Metropolis dynamics of the ferromagnetic Ising chain in a field

Each site of an infinite chain has a spin + or −. A configuration's weight has a factor 3 for each pair of equal neighbours and 3/2 for each + spin. Each site flips at the rate min(1, new weight/old weight). Bound the generator's gap Δ in equilibrium.

All bounds are rounded outwards (lower ones down, upper ones up), and the certificate's g − Σa is rounded down. The percentage width comes from the printed bounds, as does the percentage after “at least”, which is rounded down.

Minus the generator is H = Σhᵢ, where hᵢ flips site i (the dot), and is a projector times the sum g of its two rates:
context | + → − | − → + | g
+·+ | 2/27 | 1 | 29/27
+·− −·+ | 2/3 | 1 | 5/3
−·− | 1 | 1/6 | 7/6

Path coupling gives Δ ≥ κ if a one-site difference between two copies always heals faster, by κ, than it spreads. It spreads to a neighbour at the difference of that neighbour's two flip rates. The worst contexts, one for each net rate:
context | healing rate | spreading rates at offsets −1,1 | net
+−·−− | 7/6 | 0, 5/6 | 1/3
++·−− | 5/3 | 16/27, 5/6 | 13/54
++·+− | 29/27 | 16/27, 1/3 | 4/27
++·++ | 29/27 | 16/27, 16/27 | −1/9
−−·−− | 7/6 | 5/6, 5/6 | −1/2
So it fails.

On 2 free sites (in parentheses) between fixed ones, the nonzero blocks of H are
+(++,+−,−+,−−)+: [[4,−2,−2,0], [−27,45,0,−18], [−27,0,45,−18], [0,−27,−27,54]]/27, characteristic polynomial x(3x − 5)(81x² − 309x + 194), eigenvalues 0, 0.792, 5/3, 3.02
+(++,+−,−+,−−)− (and 1 more with this spectrum): [[40,−36,−4,0], [−54,90,0,−36], [−54,0,108,−54], [0,−54,−9,63]]/54, characteristic polynomial x(486x³ − 2709x² + 4674x − 2419), eigenvalues 0, 0.958, 1.94, 2.67
−(++,+−,−+,−−)−: [[8,−4,−4,0], [−6,12,0,−6], [−6,0,12,−6], [0,−1,−1,2]]/6, characteristic polynomial x(x − 2)(9x² − 33x + 19), eigenvalues 0, (11 − 3√5)/6, 2, (11 + 3√5)/6

On 3 free sites, the slowest blocks of H are
+(+++,++−,+−+,+−−,−++,−+−,−−+,−−−)+: [[12,−4,−4,0,−4,0,0,0], [−54,94,0,−36,0,−4,0,0], [−54,0,126,−36,0,0,−36,0], [0,−54,−54,144,0,0,0,−36], [−54,0,0,0,94,−4,−36,0], [0,−54,0,0,−54,162,0,−54], [0,0,−54,0,−54,0,144,−36], [0,0,0,−54,0,−9,−54,117]]/54, eigenvalues 0, 0.647, 1.27, 1.85, 2.18, …
−(+++,++−,+−+,+−−,−++,−+−,−−+,−−−)−: [[76,−36,−4,0,−36,0,0,0], [−54,126,0,−36,0,−36,0,0], [−54,0,162,−54,0,0,−54,0], [0,−54,−9,117,0,0,0,−54], [−54,0,0,0,126,−36,−36,0], [0,−54,0,0,−54,162,0,−54], [0,0,−9,0,−54,0,117,−54], [0,0,0,−9,0,−9,−9,27]]/54, eigenvalues 0, 0.539, (27 − √97)/12, 1.97, 2.30, …

A short certificate, checked exactly, is M = {h₁,h₂} + ΣᵢΣ_P aᵢ(P) g(P) Pᵢ ≥ 0, where h = Σg(P) P, with one projector P for each context:
context | g | a₁, a₂ | g − Σa
+·+ | 29/27 | 0.4, 0.42 | 0.254
+·− | 5/3 | 0.46, 0.95 | 0.256
−·+ | 5/3 | 0.95, 0.46 | 0.256
−·− | 7/6 | 0.4, 0.51 | 0.256
The anticommutators have total weight 1 at distance 1, as in H², and farther terms commute and have products ≥ 0. So the translates of M add up to at most H² − 0.254H, and Δ ≥ 0.254.

The transfer matrix on +, − is [[9,2], [3,6]]/2. From 2x² − 15x + 24 = 0 its top eigenvalue is (15 + √33)/4, with left vector (1, 0.4574) and right (1, 0.6861). Unrounded, these give P(++) = 0.660, P(+−) = 0.101, P(−+) = 0.101, P(−−) = 0.138.

Upper bounds. A test function Σₓe^(ikx)uₓ gives Δ ≤ f/S, its Dirichlet form over its variance, per site. Below, [w] is 1 where the string w occurs and 0 elsewhere. For u = spin at k = 0, f sums probability × rate × |change|² over one direction of each move that contributes: +(−→+) 0.1007 × 1 × 4; −(−→+)+ 0.05825 × 1 × 4; −(−→+)− 0.07994 × 1/6 × 4. S is the Fourier sum of the covariances at all distances, and both come from unrounded values. The best few distinct bounds from each length of string, with k the best multiple of π/2 or π/3 for each u:
u | mean | covariance at distance 0, 1, … | k | S | f | Δ ≤
spin | 0.522 | 0.727, 0.324, 0.145 | 0 | 1.90 | 0.689 | 0.363
[++] | 0.660 | 0.224, 0.137, 0.0611 | 0 | 0.7186 | 0.2863 | 0.399
[−−] | 0.138 | 0.119, 0.0608, 0.0271 | 0 | 0.339 | 0.170 | 0.502
[+++] | 0.573 | 0.245, 0.169, 0.103 | 0 | 0.955 | 0.428 | 0.449
[−−−] | 0.0799 | 0.0735, 0.0399, 0.0204 | 0 | 0.227 | 0.136 | 0.600
[++++] | 0.497 | 0.250, 0.184, 0.127, 0.0776 | 0 | 1.153 | 0.5761 | 0.500
Optimizing u on 2, 3, 4, 7, 9 sites (2, 4, 8, 64, 256 parameters, 0.5 s) gives Δ ≤ 0.3614, 0.3556, 0.3543, 0.35370, 0.35369 at k = 0.

Lower bounds. Let εₘ be the least nonzero level of m consecutive terms with the worst fixed boundary. Terms more than 1 apart commute, so their products are ≥ 0, and ‖h‖ ≤ 5/3. Squaring the block and adding its translates, as Knabe did, then gives Δ ≥ (mεₘ − 5/3)/(m − 1). Gosset and Mozgunov's weights j(m + 1 − j) on the terms give (75/77)(ε₈ − 1/9) at m = 8. More flexibly, a semidefinite program makes Σᵢⱼhᵢhⱼ/(m − |i − j|) − γΣhᵢ/m + Y⊗1 − 1⊗Y ≥ 0 on the block, where Y acts on the excited states of m − 1 terms, within each class of strings that they connect. Over all translates Y cancels and only distant products are missing, so H² ≥ γH and Δ ≥ γ.
m | largest matrix | εₘ ≥ | that boundary | Knabe | Gosset–Mozgunov | unknowns in Y | γ | seconds
2 | 4 | 0.7152 | −…− | none | none | 4 | 0.259 | 0.02
3 | 8 | 0.5393 | −…− | none | 0.0545 | 24 | 0.317 | 0.03
4 | 16 | 0.4617 | −…− | 0.0600 | 0.152 | 112 | 0.340 | 0.04
5 | 32 | 0.4235 | −…− | 0.112 | 0.202 | 480 | 0.3486 | 0.1
6 | 64 | 0.4029 | −…− | 0.150 | 0.232 | 1984 | 0.3517 | 2
7 | 128 | 0.3907 | −…− | 0.178 | 0.251 | 8064 | 0.35298 | 92
8 | 256 | 0.3828 | −…− | 0.199 | 0.264 | – | not run | 0.1

What mattered at m = 6. Each version of that inequality is limited by a worst block state (uncertified), whose products at distance 0, 1, … add up to about the best γ, in units of its energy. With Y = 0 it has 6, 17, 27, 27, 17, 6% of its energy on successive terms, whereas Y forces equal shares.
version | % of its energy in the leading contexts | products by distance | γ
Y = 0 | +·−: 32, −·+: 32, −·−: 25, +·+: 11 | 1.479, −1.304, 0.017, 0.004, 0.001, ≈0 | 0.195
no products beyond distance 1 | −·−: 37, +·−: 27, −·+: 27, +·+: 10 (100% in all before rounding) | 1.424, −1.154 | 0.270
full | +·+: 32, +·−: 29, −·+: 29, −·−: 10 | 1.427, −1.091, 0.012, 0.003, 0.001, 0.001 | 0.3517

So 0.35298 ≤ Δ ≤ 0.35369, a width of 0.20% of the upper bound. The level ε₈ exceeds Δ by at least 8.2%.